Delsarte–Yudin bounds for 27 axes on ℝP² with the double-Gaussian potential exp(−4r²) − 0.25 exp(−r²)

N = 27 undirected axes in ℝ³ act as classical particles. Two at an angle θ have the distance r = sin θ. The energy E sums exp(−4r²) − 0.25 exp(−r²) over all 351 pairs, and E₀ is its minimum. Particles may coincide.

Bounds are rounded outwards (lower ones down, upper ones up). Gaps and the slack on the trial come from the printed bounds, and shares of the slack are rounded so that they add up.

Write exp(−4r²) − 0.25 exp(−r²) as f(t), with t = cos²θ. The zonal polynomials of ℝP² are P₁ = (3t − 1)/2, P₂ = (35t² − 30t + 3)/8, P₃ = (231t³ − 315t² + 105t − 5)/16, P₄ = (6435t⁴ − 12012t³ + 6930t² − 1260t + 35)/128, P₅ = (46189t⁵ − 109395t⁴ + 90090t³ − 30030t² + 3465t − 63)/256, … By the addition theorem, each structure factor S_k = 1 + (2/27) Σ_pairs P_k(t) is a sum of squares. For h = Σ c_k P_k,
E = 364.5 c₀ − 13.5 h(1) + Σ_pairs (f − h) + 13.5 Σ_(k≥1) c_k S_k,
so E₀ ≥ 364.5 c₀ − 13.5 h(1) if h ≤ f and c₁, c₂, … ≥ 0. Numerically f = 0.0162 + 0.323 P₁ + 0.263 P₂ + 0.109 P₃ + 0.0311 P₄ + 0.00687 P₅ + 0.00124 P₆ + 0.000190 P₇ + (2.52×10⁻⁵) P₈ + … No coefficient with 1 ≤ k ≤ 20 is below −10⁻⁵.

Linear programs find h, and interval arithmetic proves h ≤ f. The dual optimum (uncertified) gives a particle w partners at each contact point t, and its first negative S_k shows the least degree worth trying next.
degree | t (w) with w ≥ 0.01 | f(t) | lower bound | next S_k ≤ −0.002 (k ≤ 30) | seconds
1 | 0.308 (26) | −0.062 | −22.0 | S₂ = −8.5 | 0.02
2 | 0 (11.5), 0.55 (14.5) | −0.074, 0.006 | −10.24 | S₃ = −6.3 | 0.04
3 | 0.103 (16.7), 0.672 (9.3) | −0.074, 0.089 | −5.43 | S₄ = −4.5 | 0.05
4 | 0 (7.1), 0.249 (12.1), 0.731 (6.8) | −0.074, −0.068, 0.15 | −4.347 | S₅ = −2.5 | 0.04
5 | 0.042 (10.9), 0.341 (9.2), 0.753 (5.8) | −0.074, −0.058, 0.177 | −4.2123 | S₈ = −2.3 | 0.05
8 | 0 (2.7), 0.065 (8.8), 0.353 (8.7), 0.754 (5.8) | −0.074, −0.074, −0.056, 0.178 | −4.2094 | S₉ = −2.1 | 0.05
11 | 0.008 (3.4), 0.06 (7.2), 0.271 (5.2), 0.416 (4.6), 0.758 (5.6) | −0.074, −0.074, −0.066, −0.043, 0.184 | −4.2054 | S₁₆ = −0.83 | 0.05
16 | 0 (1.7), 0.029 (3.5), 0.066 (5.4), 0.273 (5.2), 0.416 (4.6), 0.758 (5.6) | −0.074, −0.074, −0.074, −0.066, −0.043, 0.184 | −4.2054 | S₁₇ = −0.51 | 0.06
30 | 0 (1.1), …, 0.268 (3.7), 0.323 (1.5), 0.42 (4.2), 0.758 (5.6) | −0.074, …, −0.067, −0.06, −0.042, 0.184 | −4.2054 | – | 0.1

The best of 300 descents has, numerically, the point group C4h, 9 kinds of site and the Delaunay coordinations 4 (×1), 5 (×8), 6 (×14), 7 (×4), with t from 0 to 0.822. Its S_k start 2.8×10⁻⁵, 7.6×10⁻⁵, 8.8×10⁻⁵, 0.00085, 0.052, 2.2, 2.5, 0.83. Its verified energy gives −4.2054 ≤ E₀ ≤ −4.1887. Random positions average 5.669, so the correlation energy (the amount that the upper bound saves) is 9.858. Relative to the correlation energy, the gap is 181% at degree 1, 61% at 2, 13% at 3, 1.6% at 4, 0.24% at 5, 0.21% at 8, 0.17% at 11, 0.17% at 16 and 0.17% at 30.

A short certificate is exactly
h = 0.015519 + 0.31994 P₁ + 0.25853 P₂ + 0.10427 P₃ + 0.02725 P₄ + 0.00426 P₅ + 0.00033 P₈ + 0.00032 P₉ + 0.00016 P₁₀ + 0.00003 P₁₁,
with h ≤ f proved on 14 subintervals. It has h(1) = 0.730609 against f(1) = 0.75, so E₀ ≥ −4.2066. Its slack on the trial is 0.0179. From unrounded values, the S_k supply 58.2% of that, including S₅ (16.9%), S₈ (20.7%), S₉ (7.2%) and S₁₀ (7.5%). The table shares out the rest, assigning the trial's pairs to the nearest local minimum of f − h.
t | P₁, P₂, P₃, P₄, P₅, P₈, P₉, P₁₀, P₁₁ | f | h | pairs | share of slack
0 | −0.5, 0.375, −0.313, 0.273, −0.246, 0.196, −0.185, 0.176, −0.168 | −0.073654 | −0.073655 | 91 | 2.0%
0.098 | −0.353, 0.05, 0.155, −0.255, 0.247, 0.104, −0.176, 0.175, −0.11 | −0.074333 | −0.074334 | 58 | 0.7%
0.293 | −0.061, −0.348, 0.283, 0.047, −0.259, −0.214, 0.081, 0.129, −0.175 | −0.064149 | −0.064153 | 118 | 3.5%
0.758 | 0.637, 0.046, −0.362, −0.355, −0.041, 0.046, −0.201, −0.238, −0.052 | 0.183578 | 0.183576 | 84 | 35.6%

The same h gives E₀ ≥ 0.0077595N² − 0.3653045N for every N.
N | lower | upper
25 | −4.2830 | −4.2688
26 | −4.2525 | −4.2317
27 | −4.2066 | −4.1887
28 | −4.1451 | −4.1303
29 | −4.0681 | −4.0470